Choosing moments to bound the energy of a C₁₀H₆ hydrocarbon with two triangles and one heptagon in the Pariser–Parr–Pople model

The molecule is C₁₀H₆, with the SMILES C=C1C=C2C=C2C2=CC2=C1. Its 10 carbons, numbered in that order, have one π orbital each, and the 12 bonds are 1–2–…–10, 2–10, 4–6 and 7–9. The Hamiltonian is H = −Σ tᵢⱼhᵢⱼ + U Σ nᵢ↑nᵢ↓ + Σ Vᵢⱼ(nᵢ − 1)(nⱼ − 1), where hᵢⱼ = Σσ (c†ᵢσ cⱼσ + h.c.) hops along a bond. The hopping tᵢⱼ is 2.6 eV on 1–2, 3–4, 5–6, 7–8 and 9–10, and 2.2 eV on the other bonds, with U = 8 eV. The geometry is idealized as flat, with bonds of 1.4 Å, regular rings and radial bonds from the rings. The last sum has each pair of atoms once. At r Å apart, Vᵢⱼ is the screened form U/(2√(1 + 0.6117r²)) rounded to 0.01 eV, which at the shortest distances gives 2.70 eV at 1.40 Å, 1.90 eV at 2.37 Å and 1.81 eV at 2.52 Å.

E₀ is the lowest energy of this finite lattice model with 10 π electrons. Which of 11 families of constraints raise a lower bound on it most cheaply?

Bounds are rounded outwards (lower ones down, upper ones up). Unless stated otherwise, gaps and percentages come from the printed numbers.

The Hückel levels are −6.057, −4.660, −4.031, −0.749, −0.698, 1.493, 2.370, 3.295, 4.263 and 4.773 eV, so 10 free electrons close a shell below a gap of 2.191 eV, at a total of −32.39 eV. With the interaction, the best determinant found, which breaks spin symmetry with |n↑ − n↓| up to 0.53, gives E₀ ≤ −18.345 eV, and a Lanczos vector of spin 0 over 63,504 determinants gives E₀ ≤ −20.610 eV. Their difference, 2.265 eV, serves as the correlation energy.

A ground state makes the matrix ⟨A†B⟩ positive semidefinite for A, B in any list of operators, and has ⟨A†(Σnᵢ − 10)⟩ = 0, so the least ⟨H⟩ under these conditions is a lower bound. The first list has 1, cᵢσ, nᵢ, nᵢ↑nᵢ↓, cᵢ↑cᵢ↓, the spins Sᵢ and their adjoints. Averaging over spin rotations and the symmetry (3↔10, 4↔9, 5↔8, 6↔7) leaves 183 unknown moments, and the bound is −31.438 eV. No state has the optimal moments found. They make atom 2 empty, single and double with probabilities p₀ = 0.000, p₁ = 1.000 and p₂ = 0.000, for which Cauchy–Schwarz limits √(⟨h₁₂⟩² + ⟨h₂₃⟩² + ⟨h₂,₁₀⟩²) to √(8p₁)(√p₀ + √p₂) = 0.00, yet they have √(1.615² + 0.802² + 0.802²) = 1.97.

At atom 2 the equations of motion are
  [c₂↑, H] = −2.6c₁↑ − 2.2c₃↑ − 2.2c₁₀↑ + 8n₂↓c₂↑ + φc₂↑,
  [n₂↓c₂↑, H] = 8n₂↓c₂↑ + φn₂↓c₂↑ − 2.6(n₂↓c₁↑ − S⁻₂c₁↓ + c†₁↓c₂↑c₂↓) − 2.2(n₂↓c₃↑ − S⁻₂c₃↓ + c†₃↓c₂↑c₂↓) − 2.2(n₂↓c₁₀↑ − S⁻₂c₁₀↓ + c†₁₀↓c₂↑c₂↓),
where φ = 2.7(n₁ − 1) + 2.7(n₃ − 1) + 2.7(n₁₀ − 1) + 1.81(n₄ − 1) + … is the potential of the other atoms.
They suggest some of these 11 candidates, each taken together with adjoints, spin-rotated images and i ↔ j:
- Hubbard operators: nᵢ↓cᵢ↑ on the 10 atoms
- hops: Σσ c†ᵢσ cⱼσ on the 12 bonds
- singlet pairs: cᵢ↑cⱼ↓ − cᵢ↓cⱼ↑ on the 12 bonds
- spin-dressed electrons: Sᶻᵢcⱼ↑ + S⁻ᵢcⱼ↓ on the 12 bonds
- charge-dressed electrons: nᵢcⱼ↑ on the 12 bonds
- pair-dressed holes: c†ⱼ↓cᵢ↑cᵢ↓ on the 12 bonds
- electron triples: cᵢ↑cᵢ↓cⱼ↑ on the 12 bonds
- exchange operators: Sᵢ·Sⱼ on the 12 bonds
- distant hops: c†ᵢσ cₖσ′ on the 13 pairs i, k two bonds apart
- two-site density matrices: ρ ⪰ 0 on the 12 bonds
- three-site density matrices: ρ ⪰ 0 on the 15 connected triples

Each round tries every candidate left. The table gives the share of the remaining gap that it closes, and in brackets the moments that it adds. Of those that close at least 2% and a third of the round's largest share, the best per added moment is kept. A row ends when its family is kept. We stop after six rounds. Figures for sets whose bounds aren't printed use unrounded values.

candidate | round 1 | round 2 | round 3 | round 4 | round 5 | round 6
Hubbard operators | 78% (71) | 68% (51)
hops | 46% (182) | 27% (169) | 16% (169) | 42% (163)
singlet pairs | 49% (98) | 23% (85) | 1% (85) | 0% (85) | 9% (72) | 1% (59)
spin-dressed electrons | 0% (244) | 38% (224) | 44% (314)
charge-dressed electrons | 55% (242) | 30% (222) | 37% (312) | 46% (503) | 31% (480) | 22% (414)
pair-dressed holes | 46% (228) | 18% (215) | 10% (311) | 8% (502) | 25% (482) | 17% (414)
electron triples | 0% (177) | 4% (163) | 0.3% (163) | 1% (153) | 2% (140) | 0.5% (98)
exchange operators | 0% (131) | 3% (131) | <0.1% (131) | 0% (128) | 1% (176) | 1% (140)
distant hops | 3% (321) | 12% (321) | 3% (308) | 7% (276) | 24% (393) | 10% (380)
two-site density matrices | 36% (20)
three-site density matrices | 69% (558) | 51% (538) | 33% (518) | 26% (430) | 32% (384)

round | added | moments | largest block | seconds for the kept set | E₀ ≥ | gap/correlation energy
1 | two-site density matrices | 203 | 12 | 0.2 | −27.593 | 308%
2 | Hubbard operators | 254 | 12 | 0.2 | −22.873 | 100%
3 | spin-dressed electrons | 568 | 25 | 0.6 | −21.875 | 56%
4 | hops | 731 | 25 | 0.8 | −21.348 | 33%
5 | three-site density matrices | 1115 | 25 | 2.2 | −21.114 | 22%
6 | charge-dressed electrons | 1529 | 38 | 6.0 | −21.002 | 17%

The spin-dressed electrons work together with the two-site density matrices: they raise the bound by under 0.001 eV in round 1, but by 2.673 eV in round 2. Once the Hubbard operators are in, the gain from three-site density matrices falls from 3.586 eV to 0.744 eV. Leaving one family out of the final set multiplies its gap by 1.00 (two-site density matrices), 1.63 (Hubbard operators), 2.1 (spin-dressed electrons), 1.50 (hops), 1.31 (three-site density matrices) and 1.29 (charge-dressed electrons).

Here are some uncertified moments of the optima found, beside the symmetry-averaged trial state's. Some spin correlations are left out.

moment | round 1 | round 2 | round 6 | trial state
⟨n₁⟩ | 0.998 | 1.011 | 1.035 | 1.039
⟨n₂⟩ | 1.002 | 0.993 | 1.009 | 1.007
⟨n₃⟩ | 1.019 | 1.074 | 1.100 | 1.109
⟨n₄⟩ | 0.983 | 0.971 | 0.998 | 1.007
⟨n₅⟩ | 0.994 | 0.971 | 0.925 | 0.918
⟨n₁↑n₁↓⟩ | 0.059 | 0.105 | 0.144 | 0.157
⟨n₂↑n₂↓⟩ | 0.061 | 0.163 | 0.177 | 0.176
⟨n₃↑n₃↓⟩ | 0.083 | 0.179 | 0.211 | 0.224
⟨n₄↑n₄↓⟩ | 0.066 | 0.133 | 0.165 | 0.174
⟨n₅↑n₅↓⟩ | 0.065 | 0.103 | 0.115 | 0.120
⟨h₁₂⟩ | 1.300 | 1.405 | 1.483 | 1.567
⟨h₂₃⟩ | 1.046 | 0.842 | 0.747 | 0.667
⟨h₃₄⟩ | 1.410 | 1.376 | 1.494 | 1.567
⟨h₄₅⟩ | 0.973 | 0.834 | 0.727 | 0.617
⟨h₄₆⟩ | 0.578 | 0.648 | 0.525 | 0.513
⟨S₁·S₂⟩ | – | – | −0.387 | −0.418
⟨S₂·S₃⟩ | – | – | −0.106 | −0.075
⟨S₃·S₄⟩ | – | – | −0.375 | −0.394
⟨S₄·S₅⟩ | – | – | −0.095 | −0.045

The mean occupations per one-electron orbital, each rounded on its own, are:

level | round 1 | round 2 | round 6 | trial state
−6.057 | 1.996 | 1.985 | 1.953 | 1.953
−4.660 | 1.996 | 1.973 | 1.944 | 1.936
−4.031 | 1.994 | 1.961 | 1.941 | 1.930
−0.749 | 1.646 | 1.587 | 1.744 | 1.804
−0.698 | 1.917 | 1.639 | 1.767 | 1.820
1.493 | 0.274 | 0.487 | 0.295 | 0.156
2.370 | 0.058 | 0.174 | 0.123 | 0.158
3.295 | 0.080 | 0.100 | 0.109 | 0.104
4.263 | 0.006 | 0.057 | 0.061 | 0.077
4.773 | 0.031 | 0.037 | 0.063 | 0.061

With the multipliers checked in interval arithmetic, the families kept give −21.002 ≤ E₀ ≤ −20.610 eV.